Lower bounds from smaller clusters, for t K⁺ p̄ K⁻

Four point charges move in continuous three-dimensional space, with H = Σ pᵢ²/2mᵢ + Σᵢ<ⱼ qᵢqⱼ/rᵢⱼ and ħ = 1. Particles 1 to 4 are t, p̄, K⁺, K⁻, with charges +1, −1, +1, −1 and masses 26.58, 8.88, 4.672, 4.672 in muon masses, so that energies are in muonic hartree. Only Coulomb forces act, and nothing decays. E is the bottom of the spectrum, at zero total momentum. Labels such as 12 name groups of particles. Bound E by splitting H.

Bounds are rounded outwards (lower ones down, upper ones up), with each ν in the sums over pairs rounded down. Gaps, and percentages of them, come from the printed numbers.

If H is split into pieces, E is at least the sum of their ground energies. An attraction −g/r with kinetic energy νk²/2, where the momentum k is conjugate to the separation, has the ground energy −g²/(2ν). An isolated pair has ν = 1/mᵢ + 1/mⱼ:
attracting pairs | g | ν | energy alone
12 | 1 | 1/26.58 + 1/8.88 | −3.328
14 | 1 | 1/26.58 + 1/4.672 | −1.987
23 | 1 | 1/8.88 + 1/4.672 | −1.531
34 | 1 | 1/4.672 + 1/4.672 | −1.168

Drop the repulsions (13, 24) and divide each particle's kinetic energy equally among its attractions. Rounded down, the pairs get ν₁₂ = 0.07511; ν₁₄ = 0.1258; ν₂₃ = 0.1633; ν₃₄ = 0.2140, so E ≥ −½[1/0.07511 + 1/0.1258 + 1/0.1633 + 1/0.2140] ≥ −16.030. Better, particle 1 gives 0.85 to 12 and 0.15 to 14; 2 gives all to 12; 3 gives 0.68 to 23 and 0.32 to 34; 4 gives 0.65 to 14 and 0.35 to 34. Then ν₁₂ = 0.1445; ν₁₄ = 0.1447; ν₂₃ = 0.1455; ν₃₄ = 0.1434, and E ≥ −½[1/0.1445 + 1/0.1447 + 1/0.1455 + 1/0.1434] ≥ −13.839.

At zero total momentum p₁ can be eliminated, and any combination Σcₙpₙ with cⱼ − cᵢ = 1 (and c₁ = 0) is conjugate to the separation of i and j. A semidefinite program picks
k₁₂ = p₂ + 0.437p₃ + 0.224p₄, ν₁₂ = 0.1359
k₁₄ = 0.111p₂ + 0.303p₃ + p₄, ν₁₄ = 0.1929
k₂₃ = −0.222p₂ + 0.778p₃ + 0.152p₄, ν₂₃ = 0.216
k₃₄ = −0.066p₂ − 0.562p₃ + 0.438p₄, ν₃₄ = 0.243
To three decimals, Σνk² is 0.15p₂² + 0.251p₃² + 0.251p₄² + 0.075p₂·p₃ + 0.075p₂·p₄ + 0.075p₃·p₄, and twice the kinetic energy is 0.15p₂² + 0.252p₃² + 0.252p₄² + 0.075p₂·p₃ + 0.075p₂·p₄ + 0.075p₃·p₄. Unrounded, the latter minus the former is positive semidefinite. So E ≥ −½[1/0.1359 + 1/0.1929 + 1/0.216 + 1/0.243] ≥ −10.644.

A triple can also keep part of a repulsion. Each takes a positive part of the kinetic form, which fixes its three ν (rounded here, with their shares of the isolated values; the rest of each is spent in triples that lack that pair). Its energy is at least inf (hφ)/φ for its Hamiltonian h and any φ > 0 (Barta). Here log φ is a polynomial of 255 terms in compactified distances, and Bernstein expansions verify the infimum. With optimized shares:
124: potential −0.53/r₁₂ − 0.74/r₁₄ + 0.69/r₂₄, with ν₁₂ = 0.07581 (50%), ν₁₄ = 0.14382 (57%), ν₂₄ = 0.09826 (30%). Its pair 14 alone would have −1.904, and the triple is above −1.9216.
123: potential −0.47/r₁₂ − 0.72/r₂₃ + 0.69/r₁₃, with ν₁₂ = 0.07375 (49%), ν₂₃ = 0.16681 (51%), ν₁₃ = 0.03617 (14%). Its pair 23 alone would have −1.554, and the triple is above −1.5670.
234: potential −0.28/r₂₃ − 0.5/r₃₄ + 0.31/r₂₄, with ν₂₃ = 0.1199 (37%), ν₃₄ = 0.1975 (46%), ν₂₄ = 0.0140 (4.3%). Its pair 34 alone would have −0.6329, and the triple is above −0.6482.
134: potential −0.26/r₁₄ − 0.5/r₃₄ + 0.31/r₁₃, with ν₁₄ = 0.09070 (36%), ν₃₄ = 0.18737 (44%), ν₁₃ = 0.02423 (9.6%). Its pair 34 alone would have −0.6671, and the triple is above −0.6717.
So E ≥ −1.9216 − 1.5670 − 0.6482 − 0.6717 ≥ −4.809.

Alternatively, keep all six forces. At each distance R of its nuclei, a hydrogen molecule's electrons lie above the clamped curve W(R), which includes 1/R and is bounded below separately. Let −ε(s) be the resulting lower bound on the nuclear motion sk²/2 + W, so that ε(0) = 1.1746. Let 2 and 4 play the molecule's electrons, with an inverse mass of at least a = 0.1126, and keep only the relative motion of 1 and 3, whose inverse masses, rounded down, add up to ν = 0.25162. Scaling gives s = ν/a ≥ 2.2, and E ≥ −ε/a = −1.0118/0.1126 ≥ −8.986. Better, give a share θ of the whole potential to this molecule, with a = 0.1126, and the rest to a second, of opposite charges, in which 1 and 3 play the electrons, with inverse mass b = 0.03762. What is left lets the nuclei vibrate with s = (0.25162 − 2b)/a ≥ 1.5 and (0.3266 − 2a)/b ≥ 2.6. So E ≥ −1.0118θ²/a − 1.0118(1 − θ)²/b, whose maximum, near θ = 0.750, is at least −6.736. The value ε = 1.0118 isn't set by the well, but is all that is proved about W beyond R = 170.

From above, the separately calculated fragments 12 + 34 give E ≤ −4.496, which 200 correlated Gaussians don't improve. Relative to that energy:
pieces | E ≥ | gap | seconds
pairs, equal shares | −16.030 | 257% | –
pairs, tuned shares | −13.839 | 208% | –
pairs, mixed momenta | −10.644 | 137% | 0.04
triples | −4.809 | 7.0% | 87
one hydrogen molecule | −8.986 | 99.9% | –
two hydrogen molecules | −6.736 | 50% | –
Thus −4.809 ≤ E ≤ −4.496, from the row for triples. Triples close 95% of the gap that pairs leave.

The rest is uncertified. The triples' own trial energies add up to −4.770, so up to about 12% of their gap comes from bounding them, and the rest from the splitting. With the repulsions dropped, the best triples would give about −10.4. The last column is the loss, relative to |E|, of the best splitting without that triple and its copies.
triple | loss without it
124 | 26%
123 | 25%
234 | 10%
134 | 11%